Bounds on the pair-binding energy of a nine-site piece of the triangular lattice in the attractive Hubbard model

The sites, with one orbital each, lie on a triangular grid:

 1   2   3   4
   5       6
     7   8
       9

The 12 nearest-neighbour bonds are 1–2–3–4, 7–8–9, 1–5, 2–5, 3–6, 4–6, 5–7, 6–8 and 7–9. The Hamiltonian is H = −t Σ hᵢⱼ + Σ εᵢnᵢ + U Σ nᵢ↑nᵢ↓, where hᵢⱼ = Σσ (c†ᵢσ cⱼσ + h.c.) hops along a bond. Here t = 1 and U = −3, so energies are in units of t. The site energy εᵢ is 2 on sites 2, 3, 5, 6, 7 and 8, and 0 elsewhere.

E(N) is the lowest energy of this finite lattice model with N electrons and any spin. We bound Δ = E(10) + E(8) − 2E(9).

Bounds are rounded outwards (lower ones down, upper ones up). Differences and percentages come from the printed numbers.

The one-electron levels are −1.4142, −0.9122 (twice), 1.4142, 1.7135 (twice), 3.1987 (twice) and 4, so nine free electrons leave an open shell, with one in the two orbitals at 1.7135.

energy | N = 8 | N = 9 | N = 10 | second difference
free electrons | −3.6488 | −1.9353 | −0.2218 | 0.0000
least interaction energy | −12 | −12 | −15 | −3
best determinant found (upper bounds) | −11.493 | −10.766 | −10.949 | −0.910
Lanczos vector (upper bounds) | −12.076 | −11.266 | −11.680 | −1.224

The Lanczos vectors have spins 0, 1/2 and 0. To prove Δ < 0, a lower bound on E(9) must exceed the mean of its neighbours' upper bounds, −11.878. For each N we minimize ⟨H⟩ over moments for which ⟨A†B⟩ is a positive semidefinite matrix and ⟨A†(Σnᵢ − N)⟩ = 0, averaging over the six permutations of the sites that preserve H, and verify the dual solution in interval arithmetic. For N = 9 every multiplet has a member with total Sᶻ = ½, so that is fixed too. Rung 0 draws A and B from 1, cᵢσ, nᵢ, nᵢ↑nᵢ↓, cᵢ↑cᵢ↓ and the spins Sᵢ, and each later rung adds a family, all together with adjoints, spin-rotated images and i ↔ j.

rung | added | most moments | seconds | E(8) ≥ | E(9) ≥ | E(10) ≥ | Δ ≥ | Δ ≤
0 | – | 98 | 0.1 | −15.649 | −13.936 | −15.222 | −8.339 | 4.116
1 | nᵢ↓cᵢ↑ on the 9 sites | 138 | 0.2 | −12.582 | −12.161 | −12.280 | −2.330 | 0.566
2 | c†ⱼ↓cᵢ↑cᵢ↓ on the 12 bonds | 335 | 0.5 | −12.434 | −11.901 | −12.160 | −2.062 | 0.046
3 | nᵢcⱼ↑ on the 12 bonds | 648 | 1.2 | −12.179 | −11.568 | −11.851 | −1.498 | −0.620
4 | c†c and cc on all 36 pairs (the D, Q and G conditions) | 1381 | 8.3 | −12.109 | −11.370 | −11.748 | −1.325 | −1.016
5 | c†ₖ↓cᵢ↑cᵢ↓ on the 12 pairs i, k two bonds apart | 1750 | 11 | −12.105 | −11.358 | −11.739 | −1.312 | −1.040
6 | nᵢcₖ↑ on the 12 pairs i, k two bonds apart | 2142 | 15 | −12.102 | −11.352 | −11.732 | −1.302 | −1.052
7 | Sᶻᵢcⱼ↑ + S⁻ᵢcⱼ↓ on the 12 bonds | 2763 | 33 | −12.092 | −11.330 | −11.720 | −1.280 | −1.096

Rung 3 is the first to prove Δ < 0, so no chemical potential makes N = 9 the ground state. Moving one electron between two separate copies that hold 9 each lowers their total energy by 1.096 to 1.280. Rung 4 shows that the determinants' −0.910 is too high. The last brackets on the three energies are 0.016, 0.064 and 0.040 wide, which makes that on Δ 0.184 wide, or 15% of the trial states' |Δ|.

Rung 7 gives these bounds when it is told less about the sector. With only the mean number fixed, it admits an equal mixture of 8 and 10 electrons, so no list of operators could prove Δ < 0.

rung 7 with | E(8) ≥ | E(9) ≥ | E(10) ≥ | Δ ≥ | Δ ≤
no condition on Sᶻ | −12.092 | −11.920 | −11.720 | −1.280 | 0.084
only ⟨Σnᵢ⟩ = N | −12.092 | −11.936 | −11.721 | −1.281 | 0.116

These are some of the last rung's uncertified moments, with the symmetry-averaged trial states' in brackets.

moment | N = 8 | N = 9 | N = 10
⟨n₁⟩ | 1.805 (1.811) | 1.827 (1.842) | 1.884 (1.890)
⟨n₂⟩ | 0.431 (0.428) | 0.587 (0.579) | 0.724 (0.722)
Σ⟨nᵢ↑nᵢ↓⟩ | 3.231 (3.228) | 3.453 (3.423) | 4.218 (4.208)

Around other electron numbers, rung 6 gives:

N | E(N) ≥ | E(N) ≤ | Δ ≥ | trial Δ | Δ ≤
5 | −9.276 | −9.268 | – | – | –
6 | −12.133 | −12.131 | 3.316 | 3.333 | 3.337
7 | −11.670 | −11.661 | −0.913 | −0.885 | −0.867
8 | −12.102 | −12.076 | 1.130 | 1.225 | 1.277
9 | −11.352 | −11.266 | −1.302 | −1.224 | −1.052
10 | −11.732 | −11.680 | 1.116 | 1.323 | 1.427
11 | −10.892 | −10.771 | −1.265 | −1.159 | −0.917
12 | −11.075 | −11.021 | 1.809 | 2.028 | 2.136
13 | −9.341 | −9.243 | – | – | –